A donor with mass ratio 0.25 in a magnetic field of 0.6, m = −1, odd in z: finding a lower bound with a short, complete proof

An electron moves at distance r from a charge 1 fixed at the origin, and at distance ρ from the z axis. Its mass is 0.25 along z and 1 across, so throughout, the z terms of ∇² and of products of gradients are divided by 0.25. A magnetic field of strength 0.6 is parallel to z. In the symmetric gauge, and with spin left out, it adds 0.6²/8 times the squared distance from the axis, and 0.6/2 times the angular momentum about it. E is the lowest level with angular momentum −1 about the z axis that is odd in z. In the crystal's effective atomic units
  H = −∇²/2 + V, with V = −1/r − 3/10 + 9ρ²/200.
A large variational calculation gives E ≈ 0.215529 (computed), and the continuum for this symmetry starts at 0.3. The task is to prove a lower bound without a basis set, and to find an upper bound.

The configurations are 0 ≤ ρ ≤ r. The lowest state is unique and has no nodes beyond those that its symmetry forces, so it is χ times a function of r and ρ, where χ = (x − iy)z. As ∇²χ = 0, ∇²(χf) = χΔf, where Δf = ∇²f + 2∇χ·∇f/χ. Then
  |∇r|² = 4 − 3ρ²/r², |∇ρ|² = 1, ∇r·∇ρ = ρ/r, Δr = 12/r + 3ρ²/r³, Δρ = 3/ρ.

The local energy of φ = χ exp(−S) is
  W = Hφ/φ = V + ΔS/2 − |∇S|²/2.
For any state ψ of this form, integration by parts gives ⟨ψ|H − W|ψ⟩ = ∫|∇ψ − ψ∇φ/φ|²/2 ≥ 0, so E ≥ inf W (Barta's inequality). Here S must be finite inside the region. It may have cusps, but no kink across a surface, which would add a delta function to W. To be checked by hand, the proof must be short, so allow at most 20 terms in the numerator of W minus a constant, as one fraction in r and ρ. Limits are for ε → 0⁺. Proved bounds are rounded outwards.

A beam search adds simple terms to S one at a time, within that limit, with constants sized from the variational calculation. At each step it keeps up to three forms of S, judged by their gap to the computed E and the length of the numerator, and in all it tries about 70. The steps below retrace the start of the winning form, and show in hindsight that all but the last fall short of the final bound. Each new term is compared with others that are picked afterwards, from those that do clearly worse, or from the best few of those that are too long for the search.

Start with S = αr, for which
  W = (6α − 1)/r + 3αρ²/(2r³) − 2α² − 3/10 + 3α²ρ²/(2r²) + 9ρ²/200.
A search over simple configurations finds one that bounds inf W from above.
  At r = 1/ε, ρ = 0 (far away, along the axis), W tends to W₁ = −2α² − 3/10.
So inf W ≤ W₁ = −3/10 − 2α². Whatever the coefficients, that is at most −0.3.

Some candidates for a term βf, with all the coefficients optimized (computed):
  f | terms in the numerator | best β | inf W
  r² | 8 | no gain (meaning under about 1% of what is left to gain)
  ρ²/(10 + r)² | 24 | no gain
  ln(5 + ρ) | 15 | 4.1 | 0.03
  ρ | 7 | 0.62 | 0.07
  ρ² | 6 | 0.14 | 0.21
  ρ⁴/r² | 11 | no gain
The winning form has f = ρ², for which Δf = 8, so that S = αr + βρ².
The winning form has one more term, ρ, which raises inf W to about 0.2070 (computed). But no short proof is found beyond this step, so stop here.
This step's optimum has α ≈ 0.167 and β ≈ 0.140, and gives inf W ≈ 0.2053. To leave room to round the coefficients, aim for E ≥ 0.204. No short proof of that is found, so settle for E ≥ 0.2.

Round the coefficients to fractions one at a time, optimizing the rest again. Repeat with larger denominators, and keep the shortest proof found. With S = 67r/400 + 7ρ²/50,
  ∂S/∂r = 67/400
  ∂S/∂ρ = 7ρ/25
  ΔS = 201/(100r) + 201ρ²/(400r³) + 28/25
Multiply W − 0.2 by D = 320000r³, which is positive, one part at a time:
  D(V − 0.2) = −320000r² − 160000r³ + 14400r³ρ²
  DΔS/2 = 321600r² + 80400ρ² + 179200r³
  D|∇S|²/2 = 4489r(4r² − 3ρ²) + 15008r²ρ² + 12544r³ρ²
    = 17956r³ − 13467rρ² + 15008r²ρ² + 12544r³ρ²
  N = D(W − 0.2) = 1600r² + 80400ρ² + 1244r³ + 13467rρ² − 15008r²ρ² + 1856r³ρ²
Take out squares, and factors that can't be negative in any configuration:
  N = ρ²(3213 + 1823r)(5 − r)² + 1600r² + 75ρ² + 1244r³ + 22rρ² + 9r²ρ² + 33r³ρ²
In the final forms, every term is a product of squares and of factors that are nonnegative in the allowed ranges, so W ≥ 0.2 everywhere, and E ≥ 0.2.

For an upper bound, try ψ = χP exp(−S), with S = αr and P a polynomial. With the parameters optimized (computed), a constant polynomial gives 0.7267. Add up to three more terms, one at a time, for as long as each closes at least 5% of the gap to the computed E and leaves the working short.
For the first of them, eight candidates are tried. The best, and a few of those that do clearly worse, would give:
  rρ²: 0.6522
  r² − ρ²: 0.4620
  r²: 0.6672
Keep r² − ρ².
The other seven are tried for the next term, and are listed in the same way:
  ρ²: 0.4453
  rρ²: 0.4322
  r³: 0.4298
  ρ⁴: 0.4443
  r: 0.4608
Keep r³.
The other six are tried for the next term, and are listed in the same way:
  ρ⁴: 0.3937
  rρ²: 0.4290
  r: 0.4267
  r²: 0.4279
Keep ρ⁴.

Take S = 4r/5 and P = 705 + 145(r² − ρ²) − 10r³ + ρ⁴. By the variational principle E ≤ ⟨WP² + |∇P|²/2⟩/⟨P²⟩, where ⟨X⟩ is the mean of X with weight |χ|² exp(−2S). Here
  W = V + ΔS/2 − |∇S|²/2 = 19/(5r) + 6ρ²/(5r³) − 79/50 + 24ρ²/(25r²) + 9ρ²/200
  P² = 497025 + 204450r² − 204450ρ² − 14100r³ + 21025r⁴ − 42050r²ρ² + 22435ρ⁴ − 2900r⁵ + 2900r³ρ² + 100r⁶ + 290r²ρ⁴ − 290ρ⁶ − 20r³ρ⁴ + ρ⁸
  |∇P|²/2 = 168200r² − 168200ρ² − 34800r³ + 34800rρ² + 1800r⁴ − 1350r²ρ² − 120rρ⁴ + 8ρ⁶
Averaged over directions with weight |χ|², ρ² → 4r²/7, ρ⁴ → 8r⁴/21, ρ⁶ → 64r⁶/231, ρ⁸ → 640r⁸/3003 and ρ¹⁰ → 512r¹⁰/3003. The radial integral has the weight r⁶, with r from 0 to ∞. Every integrand is then a polynomial times an exponential, and ∫rⁿ exp(−kr) = n!/kⁿ⁺¹.
With the exact means, ⟨P²⟩ ≈ 1676700 and ⟨WP² + |∇P|²/2⟩ ≈ 670100, which proves E ≤ 0.3997.

Together, 0.2 ≤ E ≤ 0.3997, a window of 0.1997. This upper bound is not below the start of the continuum, so it does not show that the state is bound.